Barta's bound for the XXZ model on a ring of 6 diamonds

For 18 spins 1/2, H = Σ (−SᵢˣSⱼˣ − SᵢʸSⱼʸ + 2 SᵢᶻSⱼᶻ) over 30 bonds: the path 1–2–…–18, 1–3, 1–17, 1–18, 2–4, 4–6, 5–7, 7–9, 8–10, 10–12, 11–13, 13–15, 14–16, 16–18. Bound the lowest energy E with total Sᶻ = 0, and the step from E to the lowest energy with Sᶻ = 1.

Bounds are rounded outwards (lower ones down, upper ones up) unless marked “about”, and the stars' minima are rounded down. Errors and the step's range come from the printed bounds.

Every exchange element is −1/2, though the graph has odd loops, so E ≥ min Hψ/ψ for any ψ > 0 on the 48,620 configurations with 9 spins down. If a counts antiparallel bonds, ψ = 1 has Hψ/ψ = 15 − 1.5a. As a is at most 22 and averages 30×2×9×9/(18×17) = 270/17, −18 ≤ E ≤ −8.823.

Take ψ = tᵃ with t = 1.36. Exchanging an antiparallel bond's spins adds −½t^(the change in a) to the diagonal energy. The worst configuration at each a:
a | configurations | down spins of the worst | Hψ/ψ
22 | 24 | {1,2,5,6,8,9,11,13,16} | −7 − ½(2 + 12t⁻¹ + 8t⁻³) ≥ −14.002
21 | 656 | {1,2,5,6,8,11,12,14,16} | −6 − ½(3 + 16t⁻¹ + 2t⁻³) ≥ −13.780
20 | 2328 | {1,2,5,6,8,10,11,14,16} | −5 − ½(4t + 4 + 12t⁻¹) ≥ −14.132
19 | 4320 | {1,2,4,5,8,10,11,14,16} | −4 − ½(7t + 5 + 6t⁻¹ + t⁻³) ≥ −13.665
18 | 6704 | {1,2,5,7,8,11,13,14,17} | −3 − ½(12t + 6) ≥ −14.160
17 | 8064 | {1,2,3,7,8,11,12,14,15} | −2 − ½(4t³ + 4t + 1 + 4t⁻¹ + 4t⁻³) ≥ −12.517
16 | 6912 | {1,2,3,5,7,8,11,13,14} | −1 − ½(3t³ + 8t + 4 + t⁻¹) ≥ −12.581
15 | 5784 | {1,2,3,7,8,9,11,14,15} | −½(6t³ + 4t + 1 + 2t⁻¹ + 2t⁻³) ≥ −11.900
14 | 4944 | {1,2,3,7,8,9,11,13,14} | 1 − ½(7t³ + 4t + 2 + t⁻¹) ≥ −11.892
13 | 3792 | {1,2,3,4,8,9,10,13,14} | 2 − ½(7t³ + 2t + 1 + 3t⁻¹) ≥ −9.768
12 | 2368 | {1,2,3,7,8,9,13,14,15} | 3 − ½(12t³) ≥ −12.093
11 | 1224 | {1,2,3,4,8,9,10,11,13} | 4 − ½(6t³ + 3t + 1 + t⁻³) ≥ −6.286
10 | 816 | {1…5,11,12,13,14} | 5 − ½(8t³ + 2) ≥ −6.062
9 | 288 | {1…5,10,11,12,13} | 6 − ½(8t³ + 1) ≥ −4.562
8 | 288 | {1…6,10,11,12} | 7 − ½(8t³) ≥ −3.062
7 | 72 | {1…5,7,8,9,10} | 8 − ½(4t³ + 2t + 1) ≥ 1.109
6 | 24 | {2,4…11} | 9 − ½(4t³ + 2) ≥ 2.969
4 | 12 | {1…9} | 11 − ½(4t³) ≥ 5.969
So E ≥ −14.160. Raising t worsens the row a = 18, and lowering it a = 20. Numerically, those values of a hold 13% and 34% of the true state's weight.

For comparison, a star of d bonds with Sᶻ = m has its lowest level at −Δ/4 − ½√((d+1)²/4 + (Δ² − 1)m²) if |m| ≤ (d − 1)/2, where Δ = 2 is the zz coupling. Its polarized states, at Δd/4, lie higher. H is half the sum of the stars of 3 and 4 bonds around every site, with the minima −0.5 − ½√(2² + 3×1²) and −0.5 − ½√(2.5² + 3×1.5²), so E ≥ ½(−12×1.823 − 6×2.303) = −17.847.

The eigenvector certifies −12.76322 ≤ E ≤ −12.76321. Barta's and Rayleigh's bounds, each optimized, with parameters counted after symmetry and errors relative to that upper end:
  tᵃ (1 parameter, 0.1 s): −14.137 (11%) and −12.449 (2.5%)
  a factor per bond (2 parameters): −14.031 (9.9%) and −12.507 (2.0%)
  + pairs at distance 2 (4 parameters, 0.1 s): −13.437 (5.3%) and −12.696 (0.53%)
  + all pairs (8 parameters, 0.2 s): −12.947 (1.4%) and −12.7594 (0.030%)
Rayleigh's best t is about 1.601, and at its unrounded value Barta's bound is about −21.6.

With 8 spins down, such functions give [−12.854, −12.573]. So by them alone the step lies between −12.854 + 12.7594 = −0.0946 and −12.573 + 12.947 = 0.374, which doesn't even show its sign. That sector's eigenvector certifies [−12.58428, −12.58427], and the two eigenvectors narrow the difference to [0.17893, 0.17895].